An exciton in a polarizable monolayer in a magnetic field

The Rytova–Keldysh attraction with screening length r₀ = 10 is v = ∫₀^∞ e^(−t) dt/√(r² + 100t²). In excitonic units the relative motion in the continuum plane has H = −½∇² + V, with V = −v + 0.125r² for equal masses and zero pseudomomentum in a field B = 1. Enclose E, the lowest level with angular momentum m = 0.

Bounds are rounded outwards (lower ones down, upper ones up), and coefficients so as to lower each tangent and raise the parabola. Gaps and percentages come from the printed numbers.

Near 0, v ≈ 0.1 ln(11.23/r) + 0.01r, and far out v ≈ 1/r − 100/r³. Since V ≥ −1/r, the Coulomb level with no nodes, n = 1/2, gives E ≥ −1²/(2·0.5²) = −2. V is convex in 1/r, so it lies above its tangent at r = 0.9, 0.1353 − 0.2653/r. Hence E ≥ 0.1353 − 0.2653²/(2·0.5²) ≥ −0.0055. V is concave in r², so it lies below the parabola −0.2719 + 0.1515r² that touches at r = 1.3. Its frequency is ω = √0.303, so E ≤ −0.2719 + ω ≤ 0.2786.

The positive function ψ = (r + 20)^(220) exp(−11.05r) has
  Hψ/ψ = V − 61.05125 + 0.025/r + 2436.5/(r + 20) − 24090/(r + 20)².
Interval arithmetic shows that this exceeds 0.23 everywhere, so by Barta's theorem E does too.
Some values, each from the unrounded v:
r | r·v | V | tangent | parabola | Hψ/ψ
0.04 | 0.0226 | −0.564 | −6.50 | −0.272 | 0.607
0.1 | 0.0473 | −0.472 | −2.52 | −0.270 | 0.319
0.3 | 0.110 | −0.354 | −0.749 | −0.258 | 0.245
0.6 | 0.179 | −0.254 | −0.307 | −0.217 | 0.246
0.9 | 0.235 | −0.159 | −0.159 | −0.149 | 0.246
1 | 0.251 | −0.126 | −0.130 | −0.120 | 0.246
2 | 0.379 | 0.310 | 0.00265 | 0.334 | 0.249
3 | 0.470 | 0.968 | 0.0469 | 1.09 | 0.322
6 | 0.637 | 4.39 | 0.0911 | 5.18 | 1.42

Temple's E ≥ ⟨H⟩ − variance/(ρ − ⟨H⟩) needs a floor ρ under all but one level of m = 0. The tangent at r = 1.6, with n = 3/2, gives 0.8383 − 1.164²/(2·1.5²) ≥ 0.5372. Counting nodes in a staircase below V gives ρ = 1.27. The trial φ = (1 + 1.3r)exp(−1.3r) has Hφ = (1.69 − 1.0985r)exp(−1.3r) + Vφ, so ⟨H⟩ ≈ 0.2817 − 0.2557 + 0.2465 = 0.2725, the first term being kinetic, with variance 0.0583. Subtracting 0.0583/0.998 gives E ≥ 0.214.

Lehmann's and Ritz's bounds from (1 + αr)exp(−αr), with a geometric sequence of α chosen afresh in each row. The moments (uncertified) are Ritz's, and the variance is that of the mixture with the highest Temple bound. Gaps are relative to the last ⟨v⟩.
functions | first α | ratio | ⟨r⟩ | ⟨v⟩ | variance | lower | upper | gap/⟨v⟩ | seconds, given the α
1 | 1.3 | – | 1.20 | 0.256 | 0.058 | 0.214 | 0.273 | 0.23 | 0.03
2 | 1.7 | 1.2 | 1.19 | 0.253 | 0.018 | 0.240 | 0.255 | 0.060 | 0.02
3 | 2 | 1.2 | 1.19 | 0.253 | 0.0084 | 0.2472 | 0.2517 | 0.018 | 0.02
5 | 0.9 | 1.3 | 1.19 | 0.252 | 0.0010 | 0.24974 | 0.25058 | 0.0033 | 0.03
8 | 1 | 1.2 | 1.19 | 0.252 | 9.4e-5 | 0.250399 | 0.250426 | 1.1e-4 | 0.05
12 | 0.9 | 1.2 | 1.19 | 0.252 | 2.5e-6 | 0.2504196 | 0.2504219 | 9.1e-6 | 0.06
17 | 0.7 | 1.2 | 1.19 | 0.252 | 2.2e-7 | 0.25042148 | 0.25042170 | 8.7e-7 | 0.1

So 0.25042148 ≤ E ≤ 0.25042170. Half of the variance comes from r < 1.3 with one function, and from r < 0.0055 with 17. Relative to ⟨v⟩, the earlier lower bounds fall short of the best upper one by 893% (Coulomb), 102% (tangent) and 8.1% (Barta).

Some low levels:
m, level | tangent | parabola | lower | upper
0, 1 | −0.0055 | 0.2786 | 0.25042 | 0.25043
1, 1 | 0.5372 | 0.8099 | 0.79680 | 0.79682
0, 2 | 0.5372 | 1.3271 | 1.29532 | 1.29542
2, 1 | 1.068 | 1.3271 | 1.31862 | 1.31865
1, 2 | 1.068 | 1.841 | 1.81722 | 1.81742
0, 3 | 1.068 | 2.349 | 2.3149 | 2.3163
So 2p lies at least 0.498 below 2s.